A ground-state bootstrap for a spin-½ chain with XXX, XXZ and X terms

Each site n ∈ ℤ has a spin ½, with Pauli matrices Xₙ, Yₙ, Zₙ, and

H = Σₙ [−XₙXₙ₊₁Xₙ₊₂ − XₙXₙ₊₁Zₙ₊₂ + 0.5 Xₙ].

Without a trial state, bound ⟨Xₙ⟩ and the energy per site, e, in every translation-invariant ground state.

Bounds are rounded outwards (lower ones down, upper ones up). Widths and percentages come from the printed bounds.

A ground state is stationary and no local operator A can lower its energy, so ⟨[H, A]⟩ = 0 and ⟨A†[H, A]⟩ ≥ 0. Here

[H, Xₙ] = 2i(−Xₙ₋₂Xₙ₋₁Yₙ),
[H, Yₙ] = 2i(0.5Zₙ + Xₙ₋₂Xₙ₋₁Xₙ − Xₙ₋₂Xₙ₋₁Zₙ − Xₙ₋₁ZₙXₙ₊₁ − Xₙ₋₁ZₙZₙ₊₁ − ZₙXₙ₊₁Xₙ₊₂ − ZₙXₙ₊₁Zₙ₊₂),
[H, Zₙ] = 2i(−0.5Yₙ + Xₙ₋₂Xₙ₋₁Yₙ + Xₙ₋₁YₙXₙ₊₁ + Xₙ₋₁YₙZₙ₊₁ + YₙXₙ₊₁Xₙ₊₂ + YₙXₙ₊₁Zₙ₊₂).

A semidefinite program over locally translation-invariant density matrices on four spins gives only ⟨Xₙ⟩ ≥ −1. Each line adds one equation, or the real part of one inequality, rescaled and with its strings translated to the origin. It was picked for its gain and brevity, from up to 12 violated ones tried at that step. Its value at the previous optimum and the program's new bound follow. Any last steps that gained almost nothing are left out.
- A = Z₁ + iY₁X₂ − Z₁X₂: ⟨3X₁ + 4Z₁ − 10X₁X₂ − 4X₁Z₂ − 8X₁X₃ − 4X₁Z₃ + 18X₁X₂X₃ + 10X₁X₂Z₃ + 4X₁X₂X₄ − 4X₁X₂X₃X₄⟩ ≥ −2 (was −47.00), and now ⟨Xₙ⟩ ≥ −0.720.
- A = Y₁X₂: ⟨2X₁Z₂ − Z₁X₂ + 2Z₁X₃ + 2Z₁Z₃ − 2X₁X₂X₃X₄ + 2X₁X₂Z₃X₄⟩ = 0 (was −1.75), and now ⟨Xₙ⟩ ≥ −0.677.
- A = 2X₂ − iX₁Y₂: ⟨7X₁ + 6X₁X₂X₃ + 16X₁X₂Z₃⟩ ≥ 0 (was −0.91), and now ⟨Xₙ⟩ ≥ −0.666.
- A = Y₁: ⟨Z₁ + 2X₁X₂X₃ − 2X₁X₂Z₃ − 2X₁Z₂X₃ − 2X₁Z₂Z₃ − 2Z₁X₂X₃ − 2Z₁X₂Z₃⟩ = 0 (was −0.82), and now ⟨Xₙ⟩ ≥ −0.664.

Starting afresh from ⟨Xₙ⟩ ≤ 1:
- A = Y₁X₂: ⟨2X₁Z₂ − Z₁X₂ + 2Z₁X₃ + 2Z₁Z₃ − 2X₁X₂X₃X₄ + 2X₁X₂Z₃X₄⟩ = 0 (was −2.00), and now ⟨Xₙ⟩ ≤ 0.952.

Starting afresh from e ≤ 1.325:
- A = 3Y₁ − iZ₁: ⟨5X₁ − 12X₁X₂ − 6X₁Z₂ − 6X₁X₃ − 6X₁Z₃ − 30X₁X₂X₃ − 29X₁X₂Z₃⟩ ≤ −3 (was 42.62), and now e ≤ 0.413.
- A = X₂ + X₁X₂ + iX₁Y₂: ⟨5X₁ + 4X₁X₂ − 4X₁Z₃ − 6X₁X₂X₃ − 14X₁X₂Z₃ + 4X₁X₂Z₃Z₄⟩ ≤ 0 (was 12.01), and now e ≤ 0.306.
- A = Y₁ + 2iZ₁X₂: ⟨17X₁ + 8Z₁ − 30X₁X₂X₃ − 14X₁X₂Z₃ + 8X₁X₂X₄⟩ ≤ 0 (was 18.81), and now e ≤ 0.214.

The state may be averaged over complex conjugation and over the Pauli strings that commute with H, which settles many equations. With the remaining ones that fit the window (for single strings A within it), and the inequalities of all A on k adjacent spins, the bounds are as follows. Widths are those of e, relative to the estimate |e| ≈ 1.31217 from the trial state below.

spins | k | equations | ⟨Xₙ⟩ | e | width / |e| | time
3 | 1 | 1 | −0.701 to 0.953 | −1.521 to 0.149 | 127% | 0.05 s
4 | 2 | 5 | −0.653 to 0.951 | −1.325 to −0.172 | 88% | 0.2 s
5 | 3 | 22 | −0.474 to 0.949 | −1.31642 to −0.529 | 60% | 2 s
6 | 3 | 92 | −0.460 to 0.948 | −1.31642 to −0.548 | 59% | 29 s

A matrix-product state of bond dimension 16 has ⟨Xₙ⟩ = −0.3342 and proves e ≤ −1.31217. On five spins:

conditions | ⟨Xₙ⟩
equations only | −0.950 to 0.950
equations, k = 1 | −0.690 to 0.950
equations, k = 2 | −0.652 to 0.950
equations, k = 3 | −0.474 to 0.949
e ≤ −1.31217 only | −0.356 to −0.318
equations, k = 3, e ≤ −1.31217 | −0.339 to −0.325

The interval from commutators, of width 1.423, is 37 times wider than the one from the trial energy, of width 0.038. On five spins positivity alone gives e ≥ −1.31674, and commutators raise that to −1.31642, closing about 7% of its gap to −1.31217. Without a trial state, the best bounds are −0.460 ≤ ⟨Xₙ⟩ ≤ 0.948 and −1.31642 ≤ e ≤ −0.548. They come from the first table's row for six spins. The programs' certificates are not printed.